Bazley's matrices for the lowest ¹S state of Ar¹⁶⁺

In the continuum, with a fixed nucleus, in units of 1/18 bohr and 324 hartree,
H = p₁²/2 + p₂²/2 − 1/r₁ − 1/r₂ + 1/(18r₁₂).
Bound E, the bottom of the spectrum with L = 0, S = 0 and even parity.

Final and intermediate bounds are rounded outwards (lower ones down, upper ones up), with their coefficients rounded in the safe direction. Gaps come from the printed bounds.

1. No repulsion. The lowest ¹S levels Eₖ are −1 (1s²), −5/8 (1s2s), −5/9 (1s3s) and −17/32 (1s4s), with the continuum at −1/2, so E ≥ −1. The radial functions, before normalizing, are
1s: e^(−r); 2s: (2 − r)e^(−r/2); 3s: (27 − 18r + 2r²)e^(−r/3).

2. The matrix B of r₁₂. With x < y the two radii, r₁₂'s Legendre series contains (x²/(3y) + y)P₀. Call their direct and exchange radial integrals Dₖ and Xₖ. For example, the 1s cloud, spherically averaged, lies at a mean distance r + 1/r − (1/r + 1/2)e^(−2r) from a point at radius r.
B₁₁ = D₀ = 35/16
B₁₂ = √2D₀ ≈ −0.637101, with D₀ ≈ −0.4504983
B₂₂ = D₀ + X₀ ≈ 6.17053, with D₀ = 1007/162, X₀ ≈ −0.04552
B₁₃ = √2D₀ ≈ −0.268182, with D₀ ≈ −0.1896336
B₂₃ = D₀ + X₀ ≈ −1.81872, with D₀ ≈ −1.79728, X₀ ≈ −0.02144
B₃₃ = D₀ + X₀ ≈ 13.5911, with D₀ ≈ 13.6013, X₀ ≈ −0.0102

3. Projecting the repulsion. On any span of these states, 1/(18r₁₂) ≥ B⁻¹/18 by Cauchy–Schwarz, while states outside it keep at least the next bare level. With 1s² alone, B₁₁ = 2.1875 gives E ≥ min(−1 + 1/(18·2.1875), −5/8) = −307/315 ≥ −0.97461.
For more states, let M = 18B + diag(1/(Eₖ − e)). By Sylvester's law of inertia, the projected operator has as many levels below e as there are Eₖ < e, less the number of M's negative pivots. Each M below comes from the rounded B, and its pivots have the same signs with the exact B.
With 1s2s added, at e = −0.97384, above one bare level, M ≈ [1.14870, −11.467818; −11.467818, 113.93618] has pivots 1.15, −0.55. So E ≥ −0.97384.
With 1s3s added, at e = −0.97365, above one bare level, M ≈ [1.42434, −11.467818, −4.827276; −11.467818, 113.93775, −32.73696; −4.827276, −32.73696, 247.0316] has pivots 1.42, 21.6, −6.62. So E ≥ −0.97365.
Likewise, at e = −0.61530, above two bare levels, M ≈ [36.77557, −11.467818, −4.827276; −11.467818, 7.97676, −32.73696; −4.827276, −32.73696, 261.3778] has pivots 36.8, 4.40, −5.70, so the second ¹S level is at least −0.61530.

4. A trial state. Couple the orbitals e^(−5r) (s) and e^(−4r) (s), which have ⟨p²⟩ = 25 and 16, and ⟨1/r⟩ = 5 and 4. Their squared overlap is σ² ≈ 0.963418, and between them p² gives 20σ and 1/r gives 9σ/2.
The first has the potential 1/r − (1/r + 5)e^(−10r), which over the second's radial density 256r²e^(−8r) gives F⁰ ≈ 4 − 0.79012 − 0.43896 = 2.77092. Slater's other integral is G⁰ ≈ 2.70961, and 1/r₁₂ gives F⁰ + G⁰ ≈ 5.48053, before dividing by 1 + σ².
Multiplying the exponents by t gives ⟨H⟩ ≤ 20.25466t² − 8.844926t, whose minimum at t ≈ 0.2183 proves E ≤ −0.96561.

Result: −0.97365 ≤ E ≤ −0.96561. Relative to the trial energy's rise above step 1, 0.03439, the gaps are 26.2% (one state), 23.9% (two states) and 23.4% (three states). A large basis gives −0.96576 (uncertified), 0.00789 above the lower bound and 0.00015 below the upper. Removing the outer particle within this sector takes between 150.8 and 153.5 hartrees.